A sum of squares for five Pauli strings on two qubits

Each site has a spin ½ with Pauli matrices X, Y, Z, and a string is a product of these. Enclose the lowest eigenvalue E₀ of
  (a) H = −Y₁ − X₂ − 2Z₁X₂ − 2Y₁X₂ + Y₁Z₂
  (b) H = −3Y₁ − 3X₂ + 3Z₁X₂ + Y₁X₂ + 4Y₁Z₂
  (c) H = Y₁ + X₂ − Z₁X₂ − Y₁X₂ − Y₁Z₂
  (d) H = 2Y₁ + 2X₂ + 4Z₁X₂ + 4Y₁X₂ − 3Y₁Z₂

Bounds are rounded outwards (lower ones down, upper ones up). Unless stated otherwise, percentages come from the rounded numbers as printed.

(a) Giving each term its own lowest eigenvalue, E₀ ≥ −7. The aim is to write the energy as a constant plus squares A†A, whose means cannot be negative. In A†A, two strings with real coefficients leave a cross term only if they commute, and a relative factor i reverses that. Take
  A₁ = 2X₂ + 10Z₂ − 5iZ₁Y₂ − 8iY₁Y₂
    A₁†A₁ = 193 + 20Z₁Z₂ + 32Y₁Z₂ − 100Z₁X₂ − 160Y₁X₂
  A₂ = 3Y₁X₂ + Y₁Z₂ − 4Z₁ − 5iX₁
    A₂†A₂ = 51 − 30Z₁X₂ − 10Z₁Z₂ − 40Y₁
  A₃ = 6Z₁X₂ − 5Z₁ − 3X₁Y₂
    A₃² = 70 − 60X₂ + 36Y₁Z₂
Let W = 3A₁†A₁ + 6A₂†A₂ + 4A₃², and compare it with the energy term by term:
operator | coefficient in W | in 240H
Y₁ | 6·(−40) = −240 | −240
X₂ | 4·(−60) = −240 | −240
Z₁X₂ | 3·(−100) + 6·(−30) = −480 | −480
Y₁X₂ | 3·(−160) = −480 | −480
Y₁Z₂ | 3·32 + 4·36 = 240 | 240
Z₁Z₂ | 3·20 + 6·(−10) = 0 | 0
1 | 3·193 + 6·51 + 4·70 = 1165 | 0
So 240H = W − 1165. As ⟨W⟩ ≥ 0, E₀ ≥ −233/48 ≥ −4.8542.

For an upper bound, take the state (unnormalized, with Z = 1 on ↑):
  4|↑↑⟩ + 4|↑↓⟩ + i|↓↑⟩ + 3i|↓↓⟩ on sites 1 and 2, with ⟨Y₁⟩ = ⟨Y₁X₂⟩ = 16/21, ⟨X₂⟩ = 19/21, ⟨Y₁Z₂⟩ = −8/21, ⟨Z₁X₂⟩ = 13/21
This gives ⟨H⟩ = −16/21 − 19/21 − 2·(13/21) − 2·(16/21) − 8/21 = −101/21 ≤ −4.8095.

Hence −4.8542 ≤ E₀ ≤ −4.8095, a gap of 0.93% of the trial energy's depth below the spectrum's mean (at 0). Numerically (uncertified) E₀ ≈ −4.8177, so the lower bound has 82% of the slack. Of the unrounded lower bound's slack in the ground state, in shares rounded to add up, the squares in turn hold 37%, 5%, 58%.

(b) Term by term, E₀ ≥ −14. Take
  A₁ = 8Z₁ − 6Z₂ + 9iX₁ − 8iX₁X₂ − 12iZ₁Y₂ + 6iY₁Y₂
    A₁†A₁ = 425 − 144Y₁ + 56Y₁X₂ + 144Z₁X₂ − 144X₂ + 192Y₁Z₂
Let W = A₁†A₁:
operator | in W | in 48H
Y₁ | −144 | −144
X₂ | −144 | −144
Z₁X₂ | 144 | 144
Y₁X₂ | 56 | 48
Y₁Z₂ | 192 | 192
1 | 425 | 0
So 48H = W − 425 − 8Y₁X₂. As ⟨W⟩ ≥ 0 and no string's mean exceeds 1 in size, E₀ ≥ (−425 − 8)/48 = −433/48 ≥ −9.0209.

For an upper bound, take the state:
  i|↑↑⟩ − 5i|↑↓⟩ + 4|↓↑⟩ + 7|↓↓⟩ on sites 1 and 2, with ⟨Y₁⟩ = 62/91, ⟨X₂⟩ = 46/91, ⟨Y₁X₂⟩ = 2/7, ⟨Y₁Z₂⟩ = −6/7, ⟨Z₁X₂⟩ = −66/91
This gives ⟨H⟩ = −3·(62/91) − 3·(46/91) + 3·(−66/91) + 2/7 + 4·(−6/7) = −808/91 ≤ −8.8791.

Hence −9.0209 ≤ E₀ ≤ −8.8791, a gap of 1.6% of the trial energy's depth below the spectrum's mean (at 0). Numerically E₀ ≈ −8.8935, so the lower bound has 90% of the slack.

(c) Term by term, E₀ ≥ −5. Take
  A₁ = 9 + 5Y₁ − 4Z₁X₂ + 3Z₂ + 3iY₂
    A₁†A₁ = 140 + 90Y₁ − 72Z₁X₂ + 54Z₂ + 30Y₁Z₂ + 24Z₁Z₂ + 18X₂
  A₂ = 5 − 3Y₁X₂ − 4Y₁Z₂ + iX₁ − 3iY₁Y₂
    A₂†A₂ = 60 − 30Y₁X₂ − 40Y₁Z₂ − 6Z₁X₂ − 18Z₂ − 8Z₁Z₂ + 24X₂
Let W = A₁†A₁ + 3A₂†A₂:
operator | in W | in 90H
Y₁ | 90 | 90
X₂ | 18 + 3·24 = 90 | 90
Z₁X₂ | −72 + 3·(−6) = −90 | −90
Y₁X₂ | 3·(−30) = −90 | −90
Y₁Z₂ | 30 + 3·(−40) = −90 | −90
Z₂ | 54 + 3·(−18) = 0 | 0
Z₁Z₂ | 24 + 3·(−8) = 0 | 0
1 | 140 + 3·60 = 320 | 0
So 90H = W − 320. Thus E₀ ≥ −32/9 ≥ −3.5556.

For an upper bound, take the state:
  −i|↑↑⟩ + 3i|↑↓⟩ − 3|↓↑⟩ + 4|↓↓⟩ on sites 1 and 2, with ⟨Y₁⟩ = ⟨X₂⟩ = −6/7, ⟨Y₁X₂⟩ = 26/35, ⟨Y₁Z₂⟩ = ⟨Z₁X₂⟩ = 18/35
This gives ⟨H⟩ = −6/7 − 6/7 − 18/35 − 26/35 − 18/35 = −122/35 ≤ −3.4857.

Hence −3.5556 ≤ E₀ ≤ −3.4857, a gap of 2.0% of the trial energy's depth below the spectrum's mean (at 0). Numerically E₀ ≈ −3.4940, so the lower bound has 88% of the slack. The squares hold 47%, 53%.

(d) Term by term, E₀ ≥ −15. Take
  A₁ = 1 + 5Z₂ + 4iZ₁Y₂ + 2iY₁Y₂
    A₁†A₁ = 46 + 10Z₂ + 40Z₁X₂ + 20Y₁X₂
  A₂ = 2Y₁X₂ + Y₁Z₂ + Z₂ + 3iY₂ + iY₁Y₂
    A₂†A₂ = 16 − 12Y₁Z₂ − 4Z₂ + 8Y₁ + 8Y₁X₂ + 8X₂
Let W = 2A₁†A₁ + 5A₂†A₂:
operator | in W | in 20H
Y₁ | 5·8 = 40 | 40
X₂ | 5·8 = 40 | 40
Z₁X₂ | 2·40 = 80 | 80
Y₁X₂ | 2·20 + 5·8 = 80 | 80
Y₁Z₂ | 5·(−12) = −60 | −60
Z₂ | 2·10 + 5·(−4) = 0 | 0
1 | 2·46 + 5·16 = 172 | 0
So 20H = W − 172. Thus E₀ ≥ −43/5 = −8.6.

For an upper bound, take the state:
  3|↑↑⟩ − 6|↑↓⟩ + 4i|↓↑⟩ + 3i|↓↓⟩ on sites 1 and 2, with ⟨Y₁⟩ = ⟨X₂⟩ = −6/35, ⟨Y₁X₂⟩ = −3/7, ⟨Y₁Z₂⟩ = 6/7, ⟨Z₁X₂⟩ = −6/7
This gives ⟨H⟩ = 2·(−6/35) + 2·(−6/35) + 4·(−6/7) + 4·(−3/7) − 3·(6/7) = −42/5 = −8.4.

Hence −8.6 ≤ E₀ ≤ −8.4, a gap of 2.4% of the trial energy's depth below the spectrum's mean (at 0). Numerically E₀ ≈ −8.4140, so the lower bound has 93% of the slack. The squares hold 13%, 87%.